Bose–Hubbard model on the face-centred cubic lattice at filling 1/2

Each site of the infinite face-centred cubic lattice holds any number of bosons, n = b†b. A site has 12 neighbours.
H = −Σ_⟨ij⟩ K_ij + Σ u_i, with K_ij = b_i†b_j + h.c. and u = 30n(n − 1).
Bound e, the lowest energy per site at mean density ⟨n⟩ = 1/2.

Bounds and percentage ranges are rounded outwards (lower ends down, upper ends up). Gaps and other percentages come from the printed numbers.

Anderson's bound writes H as a sum of overlapping cluster Hamiltonians h, each at least its lowest level. Single bonds need no chemical potential here. Each h conserves N = Σ n, so small N can be diagonalized (levels at or near the minimum are rounded down, to certified floors). For the tail of large N, h is bounded by a sum of one-site floors, since ±K_ij ≤ n_i + n_j.
A bond has h = −K₁₂ + (1/12)(u₁ + u₂). On |1, 1⟩, |2, 0⟩ (symmetrized) it is [0, −2; −2, 5]. For N = 0…2 the lowest levels are 0, −1.0001, −0.702. For whole n the floor is 2.5n² − 3.5n ≥ 3n − 4 on each end, so h ≥ 3N − 8, which is at least 1 from N = 3 on. So e ≥ 6 × (−1.0001) ≥ −6.001.

For the star of bonds around a site, let h be 0.51u + 1.25n at the centre, plus the mean of 0.49u + 1.17n − 6K over its 12 neighbours. For N = 0…9 the lowest levels are 0, −1.152, −1.757, −2.162, −2.437, −2.61, −2.6936, −2.6933, −2.609, −2.435, and none is below −2.161 from there to N = 16. For whole n the floor is 15.3n² − 20.05n ≥ 2n − 6.75 on the centre and 1.225n² − 1.6275n ≥ 2n − 2.4025 on each of 12 tips, so h ≥ 2N − 35.58, which is at least −1.58 from N = 17 on. The stars add up to H with u replaced by u + 2.42n, so e ≥ −1.21 − 2.6936 ≥ −3.904.

Trial states bound e from above. The best Gutzwiller product of one-site states that was found has probabilities P(0), P(1), … ≈ 0.510, 0.480, 0.010, <0.001, … with |⟨b⟩| = 0.59. From its unrounded amplitudes, on-site energy 0.606 and hopping −4.23 give e ≤ −3.624. Products of clusters of 2 sites, holding 1/12 of the bonds, give −3.629. Those of 3 sites, holding 1/6 of the bonds, give −3.635. Those of 4 sites, holding 1/4 of the bonds, give −3.642.

In the table, a cluster's bonds first have equal weights within a class, each with its share of its ends. Then each u, n and bond gets its own weight. The chemical potential is optimized for every entry. Sectors up to the listed N are certified one by one, on symmetric states, which hold the lowest level by Perron–Frobenius. A 4-clique is four mutually bonded sites, and also counts as two triangles on one bond. Gaps from the reweighted bounds to −3.642 are relative to T = 4.24, the size of the hopping energy in the cluster product.
clusters | sites | N ≤ | states in the largest sector | e ≥ (equal) | e ≥ (reweighted) | gap | seconds
bonds | 2 | 24 | 13 | −6.001 | −6.001 | 56% | 0.04
triangles | 3 | 5 | 5 | −4.634 | −4.634 | 23% | 0.02
4-cliques | 4 | 6 | 9 | −4.612 | −4.612 | 23% | 0.02
two triangles on one bond | 4, 4, 4 | 6 | 30 | −4.626 | −4.612 | 23% | 0.1
stars | 13 | 18 | 1552 | −3.905 | −3.904 | 6.2% | 0.5

For the stars, leaving the weights of n or of u unoptimized gives −3.904 or −3.904. With all weights free, also making equivalent sites agree on every P(n) up to n = 4 adds nothing visible. At the reweighted optimum (−3.904) the 13-site cluster has N = 6 and 7 with weights 0.50 and 0.50, and P(n) ≈ 0.509, 0.482, 0.009, <0.001, … on a site of degree 12, against 0.510, 0.480, 0.010, <0.001, … in the cluster product. Thus −3.904 ≤ e ≤ −3.642, and the Gutzwiller bound is too high by 0.42% to 6.7% of T.

With the hopping scaled by s, using reweighted stars:
s | e ≥ | Gutzwiller e ≤ | its largest |⟨b⟩|
1/4 | −0.859 | −0.788 | 0.53
1/2 | −1.802 | −1.655 | 0.55
3/4 | −2.819 | −2.602 | 0.57
5/4 | −5.048 | −4.714 | 0.61
3/2 | −6.244 | −5.863 | 0.63
2 | −8.756 (limited by the tail) | −8.300 | 0.65
As e is concave in s, the true hopping energy at s = 1 is at least (−8.756 + 3.642)/1 = −5.114 and at most (−3.642 + 0.859)/0.75 < −3.710.